Building the Kantorovich potential of six electrons on 6 sites of a triangular lattice

A finite lattice model has six electrons, at most two per site. Along two unit vectors at 60°, the sites are A (2,0), B (3,0), C (0,1), D (1,1), E (2,1), F (2,2):

     A B
  C D E
       F

The Coulomb pair energy 120/r is rounded to w = 120, 69, 60, 45 at squared distances r² = 1, 3, 4, 7. A pair on one site has w = 240. The mean occupations are ρ = A 0.65, B 1.9, C 1.9, D 0.65, E 0.6, F 0.3. A plan is a mixture of configurations (lists of occupied sites) with these means, and V is the least mean repulsion of any plan. No quantum state with these occupations has less.

The pair energies are
    A   B   C   D   E   F
A 240 120  69 120 120  60
B     240  45  69 120  69
C         240 120  60  45
D             240 120  69
E                 240 120
F                     240

Given any potential u on the sites, call a configuration's repulsion minus its sum of u its net energy. If c is the lowest of the 141 net energies, averaging gives V ≥ c + Σ u_i ρ_i. Start from u = 0. The lowest configuration is ABCCFF, so V ≥ c = 120 + 69 + 69 + 60 + 60 + 45 + 45 + 69 + 69 + 240 + 45 + 45 + 45 + 45 + 240 = 1266.

If every lowest configuration has at most k electrons in a set S, but ρ(S) > k, raising u on S by δ gains δ(ρ(S) − k), until a fuller configuration ties. Each step scans many sets for an S with a large gain. It lists the configurations that are lowest, then one that ties with them soonest and its present net energy.
1. S = B has ρ = 1.9 but gets 1 from ABCCFF. ABBCCF has 2 there, at 1326, so δ = 60. Now u = (0, 60, 0, 0, 0, 0), c = 1206, V ≥ 1320.
2. S = ABCDE has ρ = 5.7 but gets at most 5 from ABBCCF, ABCCFF. ABBCCE has 6 there, at 1518 − 60 − 60 = 1398, so δ = 192. Now u = (192, 252, 192, 192, 192, 0), c = 246, V ≥ 1454.4.
3. S = ACD has ρ = 3.2 but gets 3 from ABBCCE, ABBCCF, BBCCDE. ABBCCD has 4 there, at 1536 − 192 − 252 − 252 − 192 − 192 − 192 = 264, so δ = 18. Now u = (210, 252, 210, 210, 192, 0), c = 192, V ≥ 1458.
4. S = ACDEF has ρ = 4.1 but gets 4 from ABBCCD, ABBCCE, ABBCCF, BBCCDE. ABCCDE has 5 there, at 1497 − 210 − 252 − 210 − 210 − 210 − 192 = 213, so δ = 21. Now u = (231, 252, 231, 231, 213, 21), c = 108, V ≥ 1460.1.
5. S = ABDEF has ρ = 4.1 but gets 4 from ABBCCD, ABBCCE, ABBCCF, ABCCDE, ABCCDF, ABCCEF, BBCCDE. ABBCDF has 5 there, at 1329 − 231 − 252 − 252 − 231 − 231 − 21 = 111, so δ = 3. Now u = (234, 255, 231, 234, 216, 24), c = 96, V ≥ 1460.4.

The lowest configurations can now be mixed into ρ, and such a plan attains the bound:
probability | configuration | repulsion | sum of u
0.35 | BBCCDE | 1518 | 1422
0.2 | ABBCCD | 1536 | 1440
0.15 | ABBCCE | 1518 | 1422
0.1 | ABBCCF | 1326 | 1230
0.1 | ABBCDF | 1329 | 1233
0.1 | ABCCEF | 1287 | 1191
Hence V = 0.35·1518 + 0.2·1536 + 0.15·1518 + 0.1·1326 + 0.1·1329 + 0.1·1287 = 1460.4, which is 651.92 below the mean field, ½Σ_ij w_ij ρ_i ρ_j ≈ 2112.32. Relative to that 651.92, the gap was 30% initially, 22% after step 1, 0.37% after step 3 and 0.046% after step 4.